A lower bound worked in full for MgF⁺, (4e, 4o)

The bond length is set to 1.72 Å. H is the Coulomb Hamiltonian of 4 electrons in the 4 natural orbitals of a ¹A₁ CASSCF/cc-pVDZ solution, with 8 inner orbitals (6 a₁, 1 b₁, 1 b₂) kept full.

Orbitals (C2v labels; outer means beyond the valence shells):
1 (b₁), 2 (b₂): F 2pπ
3 (b₁), 4 (b₂): outer F pπ

With E_pq = Σ_σ a†_pσ a_qσ, and leaving out the constant energy of the nuclei and inner orbitals, H = Σ h_pq E_pq + ½ Σ (pq|rs)(E_pq E_rs − δ_qr E_ps). The integrals below, rounded to whole millihartrees (mEh), define this finite model, whose lower bounds say nothing about the continuum. Those not related to them by permutation symmetry are zero.
h₁₁ = −3022, h₂₂ = −3022, h₃₃ = −1496, h₄₄ = −1496, h₁₃ = 677, h₂₄ = 677
(11|11) = 823, (22|22) = 823, (33|33) = 600, (44|44) = 600, (11|22) = 744, (11|33) = 679, (11|44) = 624, (22|33) = 624, (22|44) = 679, (33|44) = 549
(12|12) = 40, (13|13) = 183, (14|14) = 18, (23|23) = 18, (24|24) = 183, (34|34) = 26
(11|13) = −247, (11|24) = −219, (12|14) = −14, (12|23) = −14, (12|34) = 27, (13|22) = −219, (13|24) = 146, (13|33) = −186, (13|44) = −170, (14|23) = 18, (14|34) = −8, (22|24) = −247, (23|34) = −8, (24|33) = −170, (24|44) = −186

Enclose its lowest singlet energy E by a trial state and a certificate short enough to check.

Energy bounds are rounded outwards (lower ones down, upper ones up), and floors on eigenvalues and the certificate's constant are rounded down. Gaps come from the printed energies.

The determinant Φ with occupations |2200⟩ has E₀ = 2h₁₁ + 2h₂₂ + (11|11) + (22|22) + 4(11|22) − 2(12|12) = −7546. These orthogonal functions have its spin:
E₃₁E₄₂Φ, with squared norm 4 and coupling to Φ 4(13|24) − 2(14|23) = 548
E₃₁²Φ/2, with coupling to Φ (13|13) = 183, lies −2h₁₁ + 2h₃₃ − (11|11) + (33|33) − 4(11|22) + 4(22|33) + 2(12|12) − 2(23|23) = 2393 above it
E₄₂²Φ/2, with coupling to Φ (24|24) = 183
On Φ and these, H − E₀ has the lower triangle [0; 548, 10896; 183, 530, 2393; 183, 530, 0, 2393]. The coefficients 1, −0.04, −0.07, −0.07 give E ≤ −7546 − 48.259/1.0162 ≤ −7593.48. Full CI, which is numerically exact, gives E ≤ −7595.179, so the correlation energy E₀ − E is 49.179 mEh.

On 4 electrons, H is a sum over pairs of K = (h + h′)/3 + v, where h and h′ act on the pair's two electrons and v is their repulsion. A singlet has on average 3 singlet and 3 triplet pairs. Each costs at least K's lowest eigenvalue for its spin (the D condition). The normalized pair 11 has 2×(−3022)/3 + 823 = −1191.7, and 12 has (−3022 − 3022)/3 + 744 ± 40. Here are K's blocks, as rounded lower triangles, each with a floor on its eigenvalues that was proved by exact elimination.
Singlet 11, 13, 22, 24, 33, 44: [−1191.7; −30.2, −644.0; 40.0, −19.8, −1191.7; −19.8, 45.0, −30.2, −644.0; 183.0, 56.1, 18.0, −11.3, −397.3; 18.0, −11.3, 183.0, 56.1, 26.0, −397.3] ≥ −1265.1
Singlet 12, 14, 23, 34: [−1230.7; −7.3, −864.0; −7.3, 173.0, −864.0; 164.0, 47.7, 47.7, −422.3] ≥ −1263.7
Triplet 12, 14, 23, 34: [−1310.7; 20.7, −900.0; −20.7, −119.0, −900.0; 128.0, 63.7, −63.7, −474.3] ≥ −1330.4
Triplet 13, 24: [−1010.0; 9.0, −1010.0] ≥ −1019.0
So E ≥ −3×1265.1 − 3×1330.4 = −7786.5, a gap of 389% of the correlation energy.

Holes give the Q condition. The full shell has the Fock elements F₁₁ = −3022 + 823 + 2×744 − 40 + 2×679 − 183 + 2×624 − 18 = 1654, F₂₂ = −3022 + 823 + 2×744 − 40 + 2×624 − 18 + 2×679 − 183 = 1654, F₃₃ = −1496 + 600 + 2×679 − 183 + 2×624 − 18 + 2×549 − 26 = 2581, F₄₄ = −1496 + 600 + 2×624 − 18 + 2×679 − 183 + 2×549 − 26 = 2581, F₁₃ = −512 and F₂₄ = −512, and the energy tr(h + F) = −566. Its 4 holes have −F for h and the same repulsion, and form 3 singlet and 3 triplet pairs.
Singlet 11, 13, 22, 24, 33, 44: [−279.7; −108.0, −549.7; 40.0, −19.8, −279.7; −19.8, 45.0, −108.0, −549.7; 183.0, −21.7, 18.0, −11.3, −1120.7; 18.0, −11.3, 183.0, −21.7, 26.0, −1120.7] ≥ −1178.5
Singlet 12, 14, 23, 34: [−318.7; −62.3, −769.7; −62.3, 173.0, −769.7; 164.0, −7.3, −7.3, −1145.7] ≥ −1177.2
Triplet 12, 14, 23, 34: [−398.7; −34.3, −805.7; 34.3, −119.0, −805.7; 128.0, 8.7, −8.7, −1197.7] ≥ −1218.5
Triplet 13, 24: [−915.7; 9.0, −915.7] ≥ −924.7
So E ≥ −566 − 3×1178.5 − 3×1218.5 = −7757.0, a gap of 329%.

Subtracting squares first does better. Let γ_pq = ⟨E_pq⟩ and Γ_pq,rs = Σ_στ ⟨a†_pσ a†_qτ a_sτ a_rσ⟩ = Γ_qp,sr = Γ_rs,pq in a real state, so that ⟨H⟩ = Σ h_pq γ_pq + ½ Σ (pr|qs) Γ_pq,rs. ‖B‖² is ⟨B†B⟩ summed over any spin components, P†_pq = a†_p↑a†_q↓ + a†_q↑a†_p↓ (one term if p = q), and σ_pq = a†_p σ a_q with Pauli's matrices.
s₁ = ‖E₂₄ + 0.81E₁₃ + 0.15E₃₁ + 0.15E₄₂‖² = 0.0225γ₁₁ + 0.0225γ₂₂ + 0.6561γ₃₃ + γ₄₄ + 0.6786Γ₁₃,₃₁ + 1.0225Γ₂₄,₄₂ + 0.243Γ₁₁,₃₃ + 0.543Γ₁₂,₃₄ + 1.665Γ₁₄,₃₂ + 0.3Γ₂₂,₄₄
s₂ = ‖P†₂₂ + 0.58P†₁₁ + 0.09P†₄₄ + 0.07P†₃₃‖² = 1.3494 − 0.3364γ₁₁ − γ₂₂ − 0.0049γ₃₃ − 0.0081γ₄₄ + 0.1682Γ₁₁,₁₁ + 0.5Γ₂₂,₂₂ + 0.00245Γ₃₃,₃₃ + 0.00405Γ₄₄,₄₄ + 0.58Γ₁₁,₂₂ + 0.0406Γ₁₁,₃₃ + 0.0522Γ₁₁,₄₄ + 0.07Γ₂₂,₃₃ + 0.09Γ₂₂,₄₄ + 0.0063Γ₃₃,₄₄
s₃ = ‖σ₂₄ + 0.51σ₂₂ − 0.07σ₄₂‖² = 0.795γ₂₂ + 3γ₄₄ + 3.06γ₂₄ − 0.7803Γ₂₂,₂₂ − 2.0098Γ₂₄,₂₄ − 1.0049Γ₂₄,₄₂ − 2.8458Γ₂₂,₂₄ + 0.42Γ₂₂,₄₄
s₄ = ‖P†₁₁ − 0.58P†₂₂ + 0.07P†₃₃ − 0.02P†₄₄‖² = 1.3417 − γ₁₁ − 0.3364γ₂₂ − 0.0049γ₃₃ − 0.0004γ₄₄ + 0.5Γ₁₁,₁₁ + 0.1682Γ₂₂,₂₂ + 0.00245Γ₃₃,₃₃ + 0.0002Γ₄₄,₄₄ − 0.58Γ₁₁,₂₂ + 0.07Γ₁₁,₃₃ − 0.02Γ₁₁,₄₄ − 0.0406Γ₂₂,₃₃ + 0.0116Γ₂₂,₄₄ − 0.0014Γ₃₃,₄₄
s₅ = ‖E₁₂ + 0.73E₃₄ − 0.12E₁₄‖² = γ₂₂ + 0.5473γ₄₄ − 0.24γ₂₄ + Γ₁₂,₂₁ + 0.0144Γ₁₄,₄₁ + 0.5329Γ₃₄,₄₃ − 0.24Γ₁₂,₄₁ + 1.46Γ₁₄,₂₃ − 0.1752Γ₁₄,₄₃
s₆ = ‖P†₁₁ − 0.17P†₁₃ + 0.08P†₃₃‖² = 1.0642 − 1.0289γ₁₁ − 0.0353γ₃₃ + 0.3672γ₁₃ + 0.5Γ₁₁,₁₁ + 0.0289Γ₁₃,₁₃ + 0.0289Γ₁₃,₃₁ + 0.0032Γ₃₃,₃₃ − 0.34Γ₁₁,₁₃ + 0.08Γ₁₁,₃₃ − 0.0272Γ₁₃,₃₃
s₇ = ‖E₂₁ + 0.96E₄₃ − 0.84E₂₃ + 0.39E₁₄‖² = γ₁₁ + 1.6272γ₃₃ + 0.1521γ₄₄ − 1.68γ₁₃ + Γ₁₂,₂₁ + 0.1521Γ₁₄,₄₁ + 0.7056Γ₂₃,₃₂ + 0.9216Γ₃₄,₄₃ + 0.78Γ₁₁,₂₄ − 1.68Γ₁₂,₂₃ − 0.6552Γ₁₃,₄₂ + 0.7488Γ₁₃,₄₄ + 1.92Γ₁₄,₂₃ − 1.6128Γ₂₃,₃₄
s₈ = ‖E₁₄ − 0.63E₂₁ − 0.36E₂₃ − 0.06E₄₃‖² = 0.3969γ₁₁ + 0.1332γ₃₃ + γ₄₄ + 0.4536γ₁₃ + 0.3969Γ₁₂,₂₁ + Γ₁₄,₄₁ + 0.1296Γ₂₃,₃₂ + 0.0036Γ₃₄,₄₃ − 1.26Γ₁₁,₂₄ + 0.4536Γ₁₂,₂₃ − 0.72Γ₁₃,₄₂ − 0.12Γ₁₃,₄₄ + 0.0756Γ₁₄,₂₃ + 0.0432Γ₂₃,₃₄
s₉ = ‖E₁₃ − 0.82E₂₄ + 0.03E₄₂‖² = 0.0009γ₂₂ + γ₃₃ + 0.6724γ₄₄ + Γ₁₃,₃₁ + 0.6733Γ₂₄,₄₂ + 0.06Γ₁₂,₃₄ − 1.64Γ₁₄,₃₂ − 0.0492Γ₂₂,₄₄
s₁₀ = ‖E₂₃ + 0.61E₁₄ + 0.37E₂₁ + 0.24E₄₃‖² = 0.1369γ₁₁ + 1.0576γ₃₃ + 0.3721γ₄₄ + 0.74γ₁₃ + 0.1369Γ₁₂,₂₁ + 0.3721Γ₁₄,₄₁ + Γ₂₃,₃₂ + 0.0576Γ₃₄,₄₃ + 0.4514Γ₁₁,₂₄ + 0.74Γ₁₂,₂₃ + 1.22Γ₁₃,₄₂ + 0.2928Γ₁₃,₄₄ + 0.1776Γ₁₄,₂₃ + 0.48Γ₂₃,₃₄

In ⟨H⟩ − 432s₁ − 170s₂ − 15.4s₃ − 104s₄ − 137.1s₅ − 144s₆ − 43s₇ − 54s₈ − 95.7s₉ − 18s₁₀, these coefficients change:
constant: −1.3494×170 − 1.3417×104 − 1.0642×144 ≥ −522.18
γ₁₁: −3022 − 0.0225×432 + 0.3364×170 + 104 + 1.0289×144 − 43 − 0.3969×54 − 0.1369×18 ≈ −2789.27
γ₂₂: −3022 − 0.0225×432 + 170 − 0.795×15.4 + 0.3364×104 − 137.1 − 0.0009×95.7 ≈ −2976.16
γ₃₃: −1496 − 0.6561×432 + 0.0049×170 + 0.0049×104 + 0.0353×144 − 1.6272×43 − 0.1332×54 − 95.7 − 1.0576×18 ≈ −1964.91
γ₄₄: −1496 − 432 + 0.0081×170 − 3×15.4 + 0.0004×104 − 0.5473×137.1 − 0.1521×43 − 54 − 0.6724×95.7 − 0.3721×18 ≈ −2179.4
γ₁₃: 1354 − 0.3672×144 + 1.68×43 − 0.4536×54 − 0.74×18 ≈ 1335.55
γ₂₄: 1354 − 3.06×15.4 + 0.24×137.1 = 1339.78
Γ₁₁,₁₁: 411.5 − 0.1682×170 − 0.5×104 − 0.5×144 ≈ 258.91
Γ₁₂,₂₁: 40 − 137.1 − 43 − 0.3969×54 − 0.1369×18 ≈ −164
Γ₁₃,₁₃: 679 − 0.0289×144 ≈ 674.84
Γ₁₃,₃₁: 183 − 0.6786×432 − 0.0289×144 − 95.7 ≈ −210.02
Γ₁₄,₄₁: 18 − 0.0144×137.1 − 0.1521×43 − 54 − 0.3721×18 ≈ −51.21
Γ₂₂,₂₂: 411.5 − 0.5×170 + 0.7803×15.4 − 0.1682×104 ≈ 321.02
Γ₂₃,₃₂: 18 − 0.7056×43 − 0.1296×54 − 18 ≈ −37.34
Γ₂₄,₂₄: 679 + 2.0098×15.4 ≈ 709.95
Γ₂₄,₄₂: 183 − 1.0225×432 + 1.0049×15.4 − 0.6733×95.7 ≈ −307.68
Γ₃₃,₃₃: 300 − 0.00245×170 − 0.00245×104 − 0.0032×144 ≈ 298.87
Γ₃₄,₄₃: 26 − 0.5329×137.1 − 0.9216×43 − 0.0036×54 − 0.0576×18 ≈ −87.92
Γ₄₄,₄₄: 300 − 0.00405×170 − 0.0002×104 ≈ 299.29
Γ₁₁,₁₃: −494 + 0.34×144 = −445.04
Γ₁₁,₂₂: 40 − 0.58×170 + 0.58×104 = 1.72
Γ₁₁,₂₄: −28 − 0.78×43 + 1.26×54 − 0.4514×18 ≈ −1.63
Γ₁₁,₃₃: 183 − 0.243×432 − 0.0406×170 − 0.07×104 − 0.08×144 ≈ 52.32
Γ₁₁,₄₄: 18 − 0.0522×170 + 0.02×104 ≈ 11.21
Γ₁₂,₂₃: −28 + 1.68×43 − 0.4536×54 − 0.74×18 ≈ 6.43
Γ₁₂,₃₄: 292 − 0.543×432 − 0.06×95.7 ≈ 51.68
Γ₁₂,₄₁: −28 + 0.24×137.1 ≈ 4.9
Γ₁₃,₃₃: −372 + 0.0272×144 ≈ −368.08
Γ₁₃,₄₂: 36 + 0.6552×43 + 0.72×54 − 1.22×18 ≈ 81.09
Γ₁₃,₄₄: −16 − 0.7488×43 + 0.12×54 − 0.2928×18 ≈ −46.99
Γ₁₄,₂₃: 54 − 1.46×137.1 − 1.92×43 − 0.0756×54 − 0.1776×18 ≈ −236.01
Γ₁₄,₃₂: 292 − 1.665×432 + 1.64×95.7 ≈ −270.33
Γ₁₄,₄₃: −16 + 0.1752×137.1 ≈ 8.02
Γ₂₂,₂₄: −494 + 2.8458×15.4 ≈ −450.17
Γ₂₂,₃₃: 18 − 0.07×170 + 0.0406×104 ≈ 10.32
Γ₂₂,₄₄: 183 − 0.3×432 − 0.09×170 − 0.42×15.4 − 0.0116×104 + 0.0492×95.7 ≈ 35.13
Γ₂₃,₃₄: −16 + 1.6128×43 − 0.0432×54 − 0.48×18 ≈ 42.38
Γ₃₃,₄₄: 26 − 0.0063×170 + 0.0014×104 ≈ 25.07
Sharing each, unrounded, among its equal moments gives new integrals, and a new K.
Singlet 11, 13, 22, 24, 33, 44: [−1341.70; 0.10, −1119.90; 1.72, −19.80, −1342.06; −1.15, 67.55, −2.53, −1316.25; 52.32, 54.52, 10.32, −11.31, −712.20; 11.21, −33.23, 35.13, 52.75, 25.07, −854.35] ≥ −1346.33
Singlet 12, 14, 23, 34: [−1341.81; 6.75, −1083.44; 6.80, −253.17, −1060.36; 43.84, 56.60, 74.49, −920.36] ≥ −1346.33
Triplet 12, 14, 23, 34: [−1013.81; 1.84, −981.01; −0.38, 17.16, −985.68; 7.84, 48.58, −32.11, −744.52] ≥ −1014.06
Triplet 13, 24: [−699.87; −13.55, −700.89] ≥ −713.94
So E ≥ −522.18 − 3×1346.33 − 3×1014.06 = −7603.35, a gap of 17%, and with the short trial state −7603.35 ≤ E ≤ −7593.48.

What each square buys, with the weights optimized afresh each time:
square | E ≥ with those up to it | E ≥ with all but it
s₁ | −7707.2 | −7718.6
s₂ | −7665.3 | −7684.2
s₃ | −7642.4 | −7612.7
s₄ | −7641.9 | −7616.5
s₅ | −7629.6 | −7640.9
s₆ | −7614.8 | −7609.6
s₇ | −7612.4 | −7613.7
s₈ | −7605.6 | −7612.4
s₉ | −7603.4 | −7605.6
s₁₀ | −7603.1 | −7603.4

A semidefinite program over all squares of aa, a†a† and a†a (DQG) certifies −7595.695 (a gap of 1.0%, in 0.02 s). Adding T1 and T2′, the sums of two squares of cubic operators whose three-electron terms cancel, gives −7595.282 (a gap of 0.21%, in 0.04 s).